Completing the square for a cubic-plus-quartic potential on the line

(a) A particle on the line has H = −d²/dx² + V with V = x⁴ + |x|³ (ħ²/2m = 1). E₀ is its lowest energy. Bound E₀ from below by factorizing H, and from above by a trial state.
(b) E₀ is its lowest energy among odd states. The rest is as in (a).

Bounds are rounded outwards (lower ones down, upper ones up). Gaps, and the percentages by which bounds miss, come from the rounded numbers as printed.

(a) The ground state has no node, so work among even states. By symmetry all formulas are written for x > 0.

For real W(x), integrating ‖ψ′ + Wψ‖² by parts gives H = A†A + U, with A = d/dx + W and U = V + W′ − W² (W(0) = 0 leaves no boundary term). As A†A ≥ 0, E₀ ≥ inf U, and a number lies under U if the difference can be written with no negative term.

With W = ax, U = x⁴ + x³ − a²x² + a, and inf U is largest near a = 1.30. For W = 4x/3,
  W′ = 4/3 and W² = 16x²/9
  U = x⁴ + x³ − 16x²/9 + 4/3
  U − 1 = x⁴ + x³ − 16x²/9 + 1/3 = (x − 2/3)²(x² + 9x/4 + 3/4) + x³/12 + x²/36 ≥ 0
so E₀ ≥ 1.

With W = bx² + ax, U = (1 − b²)x⁴ + (1 − 2ab)x³ − a²x² + 2bx + a, and inf U is largest near a = 1.24 and b = 0.413. For W = 2x²/5 + 5x/4,
  W′ = 4x/5 + 5/4 and W² = 4x⁴/25 + x³ + 25x²/16
  U = 21x⁴/25 − 25x²/16 + 4x/5 + 5/4
  U − 123/100 = 21x⁴/25 − 25x²/16 + 4x/5 + 1/50 = (x − 4/5)²(21x²/25 + 168x/125 + 249/10000) + (127/5000)(x − 2/5)² ≥ 0
so E₀ ≥ 123/100 = 1.23.

Upper bound. The mean energy of any trial state is at least E₀. The state ψ = e^(−a²x²/2) has ⟨xⁿ⁺²⟩/⟨xⁿ⟩ = (n + 1)/(2a²) and ⟨x⟩ = 1/(√π·a), and kinetic energy a²/2. So ⟨H⟩ = a²/2 + 3/(4a⁴) + 1/(√π·a³), which has a minimum near a = 1.32, and a = 4/3 gives E₀ ≤ 8/9 + 243/1024 + 27/(64√π) < 1.365.

So 1.230 ≤ E₀ ≤ 1.365, a gap of 10% of the zero-point energy. Numerically (uncertified) E₀ ≈ 1.3465. On the same scale the lower bounds 1.000 and 1.230 miss it by 26% and 8.7%, and the upper by 1.4%. In the numerical state, and for the last W, ⟨A†A⟩ makes up 4% of E₀ − 123/100 and ⟨U − 123/100⟩ the other 96%.

(b) Writing ψ = xf(|x|) makes f a radial function in 3 dimensions, with ∇²f = f″ + 2f′/x and weight x². Below, x stands for |x|.

For real W(x), integrating ‖f′ + Wf‖² by parts gives H = A†A + U, with A = d/dx + W and U = V + div W − W², where div W = W′ + 2W/x (it is enough to treat f that vanish near x = 0).

With W = ax, U = x⁴ + x³ − a²x² + 3a, and inf U is largest near a = 1.76. For W = 5x/3,
  div W = 5 and W² = 25x²/9
  U = x⁴ + x³ − 25x²/9 + 5
  U − 33/8 = x⁴ + x³ − 25x²/9 + 7/8 = (x − 7/8)²(x² + 11x/4 + 745/1472) + (2527/3312)(x − 243/304)² ≥ 0
so E₀ ≥ 33/8 = 4.125.

With W = bx² + ax, U = (1 − b²)x⁴ + (1 − 2ab)x³ − a²x² + 4bx + 3a, and inf U is largest near a = 1.50 and b = 0.400. For W = 3x²/8 + 3x/2,
  div W = 3x/2 + 9/2 and W² = 9x⁴/64 + 9x³/8 + 9x²/4
  U = 55x⁴/64 − x³/8 − 9x²/4 + 3x/2 + 9/2
  U − 143/32 = 55x⁴/64 − x³/8 − 9x²/4 + 3x/2 + 1/32 = (x − 1)²(55x²/64 + 51x/32 + 1/64) + (1/16)(x − 1/2)² ≥ 0
so E₀ ≥ 143/32 > 4.468.

Upper bound. The state f = e^(−a²x²/2) has ⟨xⁿ⁺²⟩/⟨xⁿ⟩ = (n + 3)/(2a²) and ⟨x⟩ = 2/(√π·a), and kinetic energy 3a²/2. So ⟨H⟩ = 3a²/2 + 15/(4a⁴) + 4/(√π·a³), which has a minimum near a = 1.42, and a = 7/5 gives E₀ ≤ 147/50 + 9375/9604 + 500/(343√π) < 4.739.

So 4.468 ≤ E₀ ≤ 4.739, a gap of 5.8% of the height above the bottom of the well. Numerically (uncertified) E₀ ≈ 4.6966. On the same scale the lower bounds 4.125 and 4.468 miss it by 12% and 4.9%, and the upper by 0.90%. In the numerical state, and for the last W, ⟨A†A⟩ makes up 5% of E₀ − 143/32 and ⟨U − 143/32⟩ the other 95%.